Frustrating spins 1/2 on a triangle of triangles

All 9 sites have spin s = 1/2. H = Σ J Sᵢ·Sⱼ over 12 bonds:
J = 2 on 1–2, 1–3, 4–5, 4–6, 7–8, 7–9
J = 1 on 1–9, 3–4, 6–7
J = x on 2–3, 5–6, 8–9
As x rises from 0, bound the first point x* at which the ground state's total spin changes.

Bounds are rounded outwards (lower ones down, upper ones up), and the intercepts and slopes of the states' lines are rounded up. Percentages come from the printed bounds.

Write H = A + xB. For x ≤ 0, Lieb–Mattis applies to the sublattices {1,4,7} and {2,3,5,6,8,9}, of spins 3×1/2 = 3/2 and 6×1/2 = 3, so S = 3/2. Let E be the lowest energy with S = 3/2, and F that of the other 4 sectors. Certified diagonalization (<0.1 s) gives, at x = 0:
S | multiplets | energy ≥ | slope ⟨B⟩ ≤
1/2 | 42 | −5.960 | 0.724
3/2 | 48 | −6.371 | 0.737
5/2 | 27 | −3.504 | 0.710
7/2 | 8 | −0.073 | 0.723
9/2 | 1 | 3.749 | 0.751

Split B into solvable pieces:
  S₂·S₃ ≥ −(1/2)×(1/2 + 1) = −0.75; likewise S₅·S₆ and S₈·S₉
So B ≥ −3×0.75 = −2.25. By Weyl, F ≥ −5.96 − 2.25x while E's state at x = 0 gives E ≤ −6.37 + 0.737x, so x* ≥ 0.41/2.987 ≥ 0.137.

E and F are concave, so they lie above their chords and below their states' lines ⟨A⟩ + x⟨B⟩. The spin holds while one of E's lines is under F's chords, and has changed once one of F's lines is under E's chords. A coarse scan first finds the spin changed at x = 1.5, so start there.
x = 1.5: E ≥ −5.28 with line −6.347 + 0.712x, and F ≥ −5.308 (S = 1/2) with line −4.712 − 0.396x.
  −6.347 + 0.712x minus F's chord is −0.387 at 0 and 0.029 at 1.5, so x* ≥ 1.5×0.387/0.416 ≥ 1.395.
  −4.712 − 0.396x minus E's chord is 1.659 at 0 and −0.026 at 1.5, so x* ≤ 1.5×1.659/1.685 ≤ 1.477.
x = 1.45: E ≥ −5.316 with line −6.35 + 0.714x, and F ≥ −5.29 (S = 1/2) with line −4.795 − 0.34x.
  [0, 1.45] is safe: at worst, at 1.45, −5.314 < −5.290.
  −6.35 + 0.714x minus F's chord is −0.0247 at 1.45 and 0.029 at 1.5, so x* ≥ 1.45 + 0.05×0.0247/0.0537 ≥ 1.4729.
  −4.795 − 0.34x minus E's chord is 0.028 at 1.45 and −0.025 at 1.5, so x* ≤ 1.45 + 0.05×0.028/0.053 ≤ 1.4765.

So 1.4729 ≤ x* ≤ 1.4765. The width is 0.24% of the lower end, and Weyl's bound reached 9.3% of that end. Classical spins start to cant near 1.00. Further diagonalization finds a ground state with S = 1/2 at x = 1.48, 1.5, 2, 3, 5 and 10.